Finite-size gap criteria for a spin-2 chain with a deformed double valence bond

On an infinite chain with the spin-2 states |2⟩, |1⟩, |0⟩, |−1⟩, |−2⟩, Ω has amplitudes ⋯A(s₁)A(s₂)⋯, where
A(2) = [[0,0,6], [0,0,0], [0,0,0]]
A(1) = [[0,3,0], [0,0,−3], [0,0,0]]
A(0) = [[1,0,0], [0,−1,0], [0,0,1]]
A(−1) = [[0,0,0], [−1,0,0], [0,1,0]]
A(−2) = [[0,0,0], [0,0,0], [1,0,0]]
In H = Σhᵢ, each h projects 2 adjacent sites on the kernel of their density matrix in Ω. Bound the bulk gap Δ.

All bounds are rounded outwards (lower ones down, upper ones up). The percentage width comes from the printed bounds.

The entries of A(s₁)A(s₂) give the 2-site states that occur in Ω:
(1,1): 6|2,−2⟩ − 3|1,−1⟩ + |0,0⟩
(1,2): 6|2,−1⟩ − 3|1,0⟩ + 3|0,1⟩
(1,3): 6|2,0⟩ − 9|1,1⟩ + 6|0,2⟩
(2,1): −3|1,−2⟩ + |0,−1⟩ − |−1,0⟩
(2,2): −3|1,−1⟩ + |0,0⟩ − 3|−1,1⟩
(2,3): −3|1,0⟩ + 3|0,1⟩ − 6|−1,2⟩
(3,1): |0,−2⟩ − |−1,−1⟩ + |−2,0⟩
(3,2): |0,−1⟩ − |−1,0⟩ + 3|−2,1⟩
(3,3): |0,0⟩ − 3|−1,1⟩ + 6|−2,2⟩
They span 9 of 25 dimensions. Products of length 2 span all 3×3 matrices and 3 sites have exactly 9 zero-energy states. So on any longer stretch those differ only by their end indices, and Ω is the infinite chain's only one. The range of h is the orthogonal complement, spanned by these orthogonal vectors (squared norms in brackets):
φ₁ = |2,2⟩ (1); φ₂ = |2,1⟩ (1); φ₃ = |1,2⟩ (1); φ₄ = |−1,−2⟩ (1); φ₅ = |−2,−1⟩ (1); φ₆ = |−2,−2⟩ (1)
φ₇ = |2,0⟩ − |0,2⟩ (2); φ₈ = 3|2,0⟩ + 4|1,1⟩ + 3|0,2⟩ (34)
φ₉ = |1,0⟩ + |0,1⟩ (2); φ₁₀ = |2,−1⟩ + |1,0⟩ − |0,1⟩ − |−1,2⟩ (4)
φ₁₁ = |2,−2⟩ + 2|1,−1⟩ − 2|−1,1⟩ − |−2,2⟩ (10); φ₁₂ = |2,−2⟩ − 2|1,−1⟩ − 12|0,0⟩ − 2|−1,1⟩ + |−2,2⟩ (154)
φ₁₃ = |0,−1⟩ + |−1,0⟩ (2); φ₁₄ = 2|1,−2⟩ + 3|0,−1⟩ − 3|−1,0⟩ − 2|−2,1⟩ (26)
φ₁₅ = |0,−2⟩ + |−1,−1⟩ (2); φ₁₆ = |0,−2⟩ − |−1,−1⟩ − 2|−2,0⟩ (6)

H² is H plus anticommutators, and only those of overlapping terms can be negative. Projectors obey {h₁,h₂} ≥ −c(h₁ + h₂), where c² is the largest eigenvalue x < 1 of h₁h₂. Its distinct blocks with such an x above 0, with the inner products of the unnormalized vectors:
φ₁|0⟩, φ₂|1⟩, φ₇|2⟩, φ₈|2⟩ against |0⟩φ₁, |1⟩φ₃, |2⟩φ₇, |2⟩φ₈: [[0,0,1,3], [0,0,0,4], [−1,0,−1,3], [3,4,−3,9]]; (289x − 16)(x − 1)³ = 0; x = 16/289
φ₁|−1⟩, φ₂|0⟩, φ₃|0⟩, φ₇|1⟩, φ₈|1⟩, φ₉|2⟩, φ₁₀|2⟩ against |−1⟩φ₁, |0⟩φ₂, |0⟩φ₃, |1⟩φ₇, |1⟩φ₈, |2⟩φ₉, |2⟩φ₁₀: [[0,0,0,0,0,0,1], [0,0,0,0,0,1,1], [0,0,0,1,3,0,0], [0,−1,0,0,0,1,−1], [0,3,0,0,16,3,−3], [0,0,1,−1,3,0,0], [−1,0,−1,−1,3,0,−1]]; (x − 1)⁴(4624x³ − 4441x² + 877x − 4) = 0; x = 0.686
On the 15 states connected to |2,2,−2⟩ h₁ and h₂ have ranks 9 and 9; x = 0.545
On the 18 states connected to |2,1,−2⟩ h₁ and h₂ have ranks 10 and 10; x = 0.744
On the 19 states connected to |2,0,−2⟩ h₁ and h₂ have ranks 10 and 10; x = 0.717
On the 18 states connected to |2,−1,−2⟩ h₁ and h₂ have ranks 10 and 10; x = 0.631
On the 15 states connected to |2,−2,−2⟩ h₁ and h₂ have ranks 9 and 9; x = 0.497
φ₄|0⟩, φ₅|0⟩, φ₆|1⟩, φ₁₃|−2⟩, φ₁₄|−2⟩, φ₁₅|−1⟩, φ₁₆|−1⟩ against |0⟩φ₄, |0⟩φ₅, |1⟩φ₆, |−2⟩φ₁₃, |−2⟩φ₁₄, |−1⟩φ₁₅, |−1⟩φ₁₆: [[0,0,0,0,0,0,−2], [0,0,0,1,−3,0,0], [0,0,0,0,−2,0,0], [1,0,0,0,0,1,1], [3,0,2,0,−4,−3,−3], [0,1,0,0,0,1,−1], [0,1,0,−2,−6,−1,1]]; (x − 1)⁴(1521x³ − 1414x² + 173x − 1) = 0; x = 0.786
φ₅|−1⟩, φ₆|0⟩, φ₁₅|−2⟩, φ₁₆|−2⟩ against |−1⟩φ₄, |0⟩φ₆, |−2⟩φ₁₅, |−2⟩φ₁₆: [[0,0,1,−1], [0,0,0,−2], [1,1,0,0], [−1,1,−2,−2]]; (9x − 1)(x − 1)³ = 0; x = 1/9
So c ≤ 0.887: H² ≥ (1 − 2c)H has coefficient −0.774 and fails.

Finite-size criteria. Let εₘ be the least nonzero level of m consecutive terms. Here ε₄ ≥ 0.1094, so for weights wⱼ the translates of (Σwⱼhⱼ)² sum to at least ε₄(Σwⱼ)²H/4, by Cauchy–Schwarz. That sum counts the products of terms n apart with weight qₙ = Σwⱼwⱼ₊ₙ. Compared with q₁H², it lacks only products of commuting terms, which are ≥ 0, and h² = h bounds its excess.
Knabe's flat weights: w = (1, 1, 1, 1), q = (4, 3, 2, 1), so 3H² + H ≥ (4²/4)·0.1094H, which is empty unless ε₄ > 1/4.
Gosset and Mozgunov's j(m + 1 − j): w = (2, 3, 3, 2), q = (26, 21, 12, 4), so 21H² + 5H ≥ (10²/4)·0.1094H, which is empty unless ε₄ > 1/5.

The transfer map E(X) = ΣA(s)XA(s)ᵀ is [[1,9,36], [1,1,9], [1,1,1]] on X₁₁,X₂₂,X₃₃, [[−1,−9], [−1,−1]] on X₁₂,X₂₃ (likewise transposed) and 1 on X₁₃ (likewise transposed). From (x + 4)²(x − 1)²(x − 2)²(x³ − 3x² − 51x − 64) = 0 its top eigenvalue is λ = 9.257, with left eigenvector L = diag(1, 1.864, 6.392) and right R = diag(1, 0.2916, 0.1564). The next in modulus is −4.82, so the correlation length is 1.53.

Upper bound. Superpose, with phases zˣ = e^(ikx), the states in which site x has B in place of A, where B(2) = 0, B(1) = 0, B(0) = e₁₁ + e₃₃, B(−1) = −e₂₁ + e₃₂, B(−2) = 2e₃₁ in matrix units eᵢⱼ. A term of H feels only the copies with B under it, and each φ with N ≠ 0 contributes (from unrounded λ, L and R, here and below):
φ | N = ⟨φ|BA + zAB⟩ | tr(N†LNR)/‖φ‖²
φ₇ | (−6+6z)e₁₃ | 5.6318 − 5.6318 cos k
φ₈ | (18+18z)e₁₃ | 2.9815 + 2.9815 cos k
φ₉ | 3e₁₂ − 3ze₂₃ | 2.6248
φ₁₀ | (−3+6z)e₁₂ + (6−3z)e₂₃ | 6.5619 − 5.2495 cos k
φ₁₁ | 6ze₁₁ + (6−6z)e₂₂ − 6e₃₃ | 11.115 − 3.9146 cos k
φ₁₂ | (−12+6z)e₁₁ + (6+6z)e₂₂ + (6−12z)e₃₃ | 2.5919 − 1.6159 cos k
φ₁₃ | −e₂₁ + ze₃₂ | 1.8643
φ₁₄ | (3−6z)e₂₁ + (−6+3z)e₃₂ | 6.4532 − 5.1625 cos k
φ₁₅ | ze₃₁ | 3.1961
φ₁₆ | (−2+z)e₃₁ | 5.3269 − 4.2615 cos k
The sum 48.347 − 22.854 cos k, over λ²tr(LR) = 217.95, is the energy per site: 0.3267 at k = π. Less their component 0.786 along Ω, copies 0,1,2,3 sites apart overlap by 0.711, −0.445, 0.233, −0.122, and the Fourier sum of all overlaps is the squared norm per site, 2.576. So Δ ≤ 0.127. The single mode Σₓe^(ikx)(Oₓ − ⟨O⟩)Ω with O = Sᶻ and k = π gives 0.127. Optimizing B on 1, 2, 3 sites (36, 180, 900 parameters, 4 s) gives Δ ≤ 0.126, 0.112, 0.110 at k = π.

The lower bounds from each length follow, but no length makes a finite-size criterion positive. A semidefinite program also finds a γ for which H² − γH splits into positive m-term pieces and positive distant products, so Δ ≥ γ.
m | largest matrix | εₘ ≥ | unknowns in the program | γ | seconds
2 | 19 | 0.1134 | 21 | fails (≈ −0.64) | 0.03
3 | 85 | 0.1254 | 768 | 0.0399 | 0.7
4 | 381 | 0.1094 | – | not run | 0.4

So 0.0399 ≤ Δ ≤ 0.110, a width of 64% of the upper bound.

Multiplying A(0) by t and rebuilding h gives these brackets, from γ on 3 terms and B on 2 sites:
t | correlation length | Δ
1/3 | 2.62 | 0 to 0.0211
1/2 | 2.36 | 0 to 0.0350
1 | 1.53 | 0.0399 to 0.112
2 | 1.79 | 0.0384 to 0.0873
3 | 2.75 | 0 to 0.0449